Temple's inequality for a Coulomb-plus-linear potential in three dimensions

(a) A particle in three dimensions has H = −∇² + V with V = r − 1/r (ħ²/2m = 1). E₀ is its lowest energy with angular momentum ℓ = 1. Enclose E₀ from the mean and variance of H in simple states, with a proved bound on the next level.
(b) As in (a), with V = r − 2/r.

Bounds are rounded outwards (lower ones down, upper ones up), ρ is rounded down, and energy variances are rounded up. Gaps and percentages come from the rounded numbers as printed.

(a) Writing ψ = rYf(r), with Y a spherical harmonic, makes f a radial function in 5 dimensions, with ∇²f = f″ + 4f′/r and weight r⁴.

Let E₁ be the next level in this sector. The Coulomb potential V₀ = −8/r has levels eₙ = −16/(n + 2)². Since
  r(V − V₀ − 21/4) = r² − 21r/4 + 7 = (r − 21/8)² + 7/64 ≥ 0
min–max gives E₁ ≥ −16/9 + 21/4 = 125/36.

If E₁ ≥ ρ, then (H − E₀)(H − ρ) ≥ 0, so a state of mean energy η < ρ and variance σ² gives Temple's bounds η − σ²/(ρ − η) ≤ E₀ ≤ η. Take ρ = 52/15.

For f = φ = e^(−r), (H + 1)f = (r + 3/r)φ. Averaging over the normalized φ², ⟨rⁿ⁺¹⟩/⟨rⁿ⟩ = (n + 5)/2, so ⟨1/r²⟩ = 1/3, ⟨1/r⟩ = 1/2, ⟨r⟩ = 5/2 and ⟨r²⟩ = 15/2. Then
  (f, (H + 1)f) = ⟨r + 3/r⟩ = 5/2 + 3/2 = 4
  ‖(H + 1)f‖² = ⟨r² + 6 + 9/r²⟩ = 15/2 + 6 + 3 = 33/2
so η = −1 + 4 = 3 and σ² = 33/2 − 4² = 1/2. Thus E₀ ≥ 3 − (1/2)/(52/15 − 3) = 27/14 > 1.9285.

For f = (1 + 2r)φ with φ = e^(−3r/2), (H − 3)f = (2r² − 19r/2 + 43/4 − 3/r)φ. Averaging over the normalized φ², ⟨rⁿ⁺¹⟩/⟨rⁿ⟩ = (n + 5)/3, so ⟨1/r²⟩ = 3/4, ⟨1/r⟩ = 3/4, ⟨r⟩ = 5/3, ⟨r²⟩ = 10/3, ⟨r³⟩ = 70/9 and ⟨r⁴⟩ = 560/27. Then
  ‖f‖² = ⟨4r² + 4r + 1⟩ = 40/3 + 20/3 + 1 = 21
  (f, (H − 3)f) = ⟨4r³ − 17r² + 12r + 19/4 − 3/r⟩ = 280/9 − 170/3 + 20 + 19/4 − 9/4 = −55/18
  ‖(H − 3)f‖² = ⟨4r⁴ − 38r³ + 533r²/4 − 865r/4 + 2761/16 − 129/(2r) + 9/r²⟩ = 2240/27 − 2660/9 + 2665/6 − 4325/12 + 2761/16 − 387/8 + 27/4 = 905/432
so η = 3 + (−55/18)/21 = 1079/378 and σ² = (905/432)/21 − (55/378)² < 0.0786. Thus E₀ ≥ 1079/378 − 0.0786/(52/15 − 1079/378) > 2.7261.

For f = (1 + r + 2r²)φ with φ = e^(−2r), (H − 3)f = (2r³ − 13r² + 24r − 16 + 3/r)φ. Averaging over the normalized φ², ⟨rⁿ⁺¹⟩/⟨rⁿ⟩ = (n + 5)/4, so ⟨1/r²⟩ = 4/3, ⟨1/r⟩ = 1, ⟨r⟩ = 5/4, ⟨r²⟩ = 15/8, ⟨r³⟩ = 105/32, ⟨r⁴⟩ = 105/16, ⟨r⁵⟩ = 945/64 and ⟨r⁶⟩ = 4725/128. Then
  ‖f‖² = ⟨4r⁴ + 4r³ + 5r² + 2r + 1⟩ = 105/4 + 105/8 + 75/8 + 5/2 + 1 = 209/4
  (f, (H − 3)f) = ⟨4r⁵ − 24r⁴ + 37r³ − 21r² + 14r − 13 + 3/r⟩ = 945/16 − 315/2 + 3885/32 − 315/8 + 35/2 − 13 + 3 = −285/32
  ‖(H − 3)f‖² = ⟨4r⁶ − 52r⁵ + 265r⁴ − 688r³ + 1004r² − 846r + 400 − 96/r + 9/r²⟩ = 4725/32 − 12285/16 + 27825/16 − 4515/2 + 3765/2 − 2115/2 + 400 − 96 + 12 = 77/32
so η = 3 + (−285/32)/(209/4) = 249/88 and σ² = (77/32)/(209/4) − (15/88)² < 0.017. Thus E₀ ≥ 249/88 − 0.017/(52/15 − 249/88) > 2.8028.

So 2.8028 ≤ E₀ ≤ 2.8296, a gap of 2.0% of the kinetic energy (1.32). Numerically (uncertified) E₀ ≈ 2.82565. On the same scale the lower bounds 1.9285, 2.7261 and 2.8028 miss it by 68%, 7.5% and 1.7%, and the upper bounds 3.0000, 2.8545 and 2.8296 by 13%, 2.2% and 0.30%. By Eckart's inequality the last state has a squared overlap of at least (ρ − η)/(ρ − E₀) ≥ (841/1320)/(52/15 − 2.8028) ≥ 0.959 with the true one.

(b) The Coulomb potential V₀ = −8/r has levels eₙ = −16/(n + 2)². Since
  r(V − V₀ − 39/8) = r² − 39r/8 + 6 = (r − 39/16)² + 15/256 ≥ 0
min–max gives E₁ ≥ −16/9 + 39/8 = 223/72.

Take ρ = 37/12.

For f = φ = e^(−5r/4), (H + 25/16)f = (r + 3/r)φ. Averaging over the normalized φ², ⟨rⁿ⁺¹⟩/⟨rⁿ⟩ = 2(n + 5)/5, so ⟨1/r²⟩ = 25/48, ⟨1/r⟩ = 5/8, ⟨r⟩ = 2 and ⟨r²⟩ = 24/5. Then
  (f, (H + 25/16)f) = ⟨r + 3/r⟩ = 2 + 15/8 = 31/8
  ‖(H + 25/16)f‖² = ⟨r² + 6 + 9/r²⟩ = 24/5 + 6 + 75/16 = 1239/80
so η = −25/16 + 31/8 = 37/16 and σ² = 1239/80 − (31/8)² = 151/320. Thus E₀ ≥ 37/16 − (151/320)/(37/12 − 37/16) = 5033/2960 > 1.7003.

For f = (1 + 5r/3)φ with φ = e^(−5r/3), (H − 2)f = (5r²/3 − 188r/27 + 77/9 − 2/r)φ. Averaging over the normalized φ², ⟨rⁿ⁺¹⟩/⟨rⁿ⟩ = 3(n + 5)/10, so ⟨1/r²⟩ = 25/27, ⟨1/r⟩ = 5/6, ⟨r⟩ = 3/2, ⟨r²⟩ = 27/10, ⟨r³⟩ = 567/100 and ⟨r⁴⟩ = 1701/125. Then
  ‖f‖² = ⟨25r²/9 + 10r/3 + 1⟩ = 15/2 + 5 + 1 = 27/2
  (f, (H − 2)f) = ⟨25r³/9 − 805r²/81 + 197r/27 + 47/9 − 2/r⟩ = 63/4 − 161/6 + 197/18 + 47/9 − 5/3 = 41/12
  ‖(H − 2)f‖² = ⟨25r⁴/9 − 1880r³/81 + 56134r²/729 − 30572r/243 + 8185/81 − 308/(9r) + 4/r²⟩ = 189/5 − 658/5 + 28067/135 − 15286/81 + 8185/81 − 770/27 + 100/27 = 73/45
so η = 2 + (41/12)/(27/2) = 365/162 and σ² = (73/45)/(27/2) − (41/162)² < 0.0562. Thus E₀ ≥ 365/162 − 0.0562/(37/12 − 365/162) > 2.1853.

For f = (1 + 4r/3 + 4r²/3)φ with φ = e^(−2r), (H − 2)f = (4r³/3 − 20r²/3 + 35r/3 − 6 + 2/(3r))φ. Averaging over the normalized φ², ⟨rⁿ⁺¹⟩/⟨rⁿ⟩ = (n + 5)/4, so ⟨1/r²⟩ = 4/3, ⟨1/r⟩ = 1, ⟨r⟩ = 5/4, ⟨r²⟩ = 15/8, ⟨r³⟩ = 105/32, ⟨r⁴⟩ = 105/16, ⟨r⁵⟩ = 945/64 and ⟨r⁶⟩ = 4725/128. Then
  ‖f‖² = ⟨16r⁴/9 + 32r³/9 + 40r²/9 + 8r/3 + 1⟩ = 35/3 + 35/3 + 25/3 + 10/3 + 1 = 36
  (f, (H − 2)f) = ⟨16r⁵/9 − 64r⁴/9 + 8r³ + 8r²/9 + 41r/9 − 46/9 + 2/(3r)⟩ = 105/4 − 140/3 + 105/4 + 5/3 + 205/36 − 46/9 + 2/3 = 35/4
  ‖(H − 2)f‖² = ⟨16r⁶/9 − 160r⁵/9 + 680r⁴/9 − 1544r³/9 + 1961r²/9 − 1340r/9 + 464/9 − 8/r + 4/(9r²)⟩ = 525/8 − 525/2 + 2975/6 − 6755/12 + 9805/24 − 1675/9 + 464/9 − 8 + 16/27 = 283/108
so η = 2 + (35/4)/36 = 323/144 and σ² = (283/108)/36 − (35/144)² = 853/62208. Thus E₀ ≥ 323/144 − (853/62208)/(37/12 − 323/144) = 29099/13068 > 2.2267.

So 2.2267 ≤ E₀ ≤ 2.2431, a gap of 1.0% of the kinetic energy (1.57). Numerically (uncertified) E₀ ≈ 2.23816. On the same scale the lower bounds 1.7003, 2.1853 and 2.2267 miss it by 34%, 3.4% and 0.73%, and the upper bounds 2.3125, 2.2531 and 2.2431 by 4.7%, 0.95% and 0.31%. By Eckart's inequality the last state has a squared overlap of at least (ρ − η)/(ρ − E₀) ≥ (121/144)/(37/12 − 2.2267) ≥ 0.98 with the true one.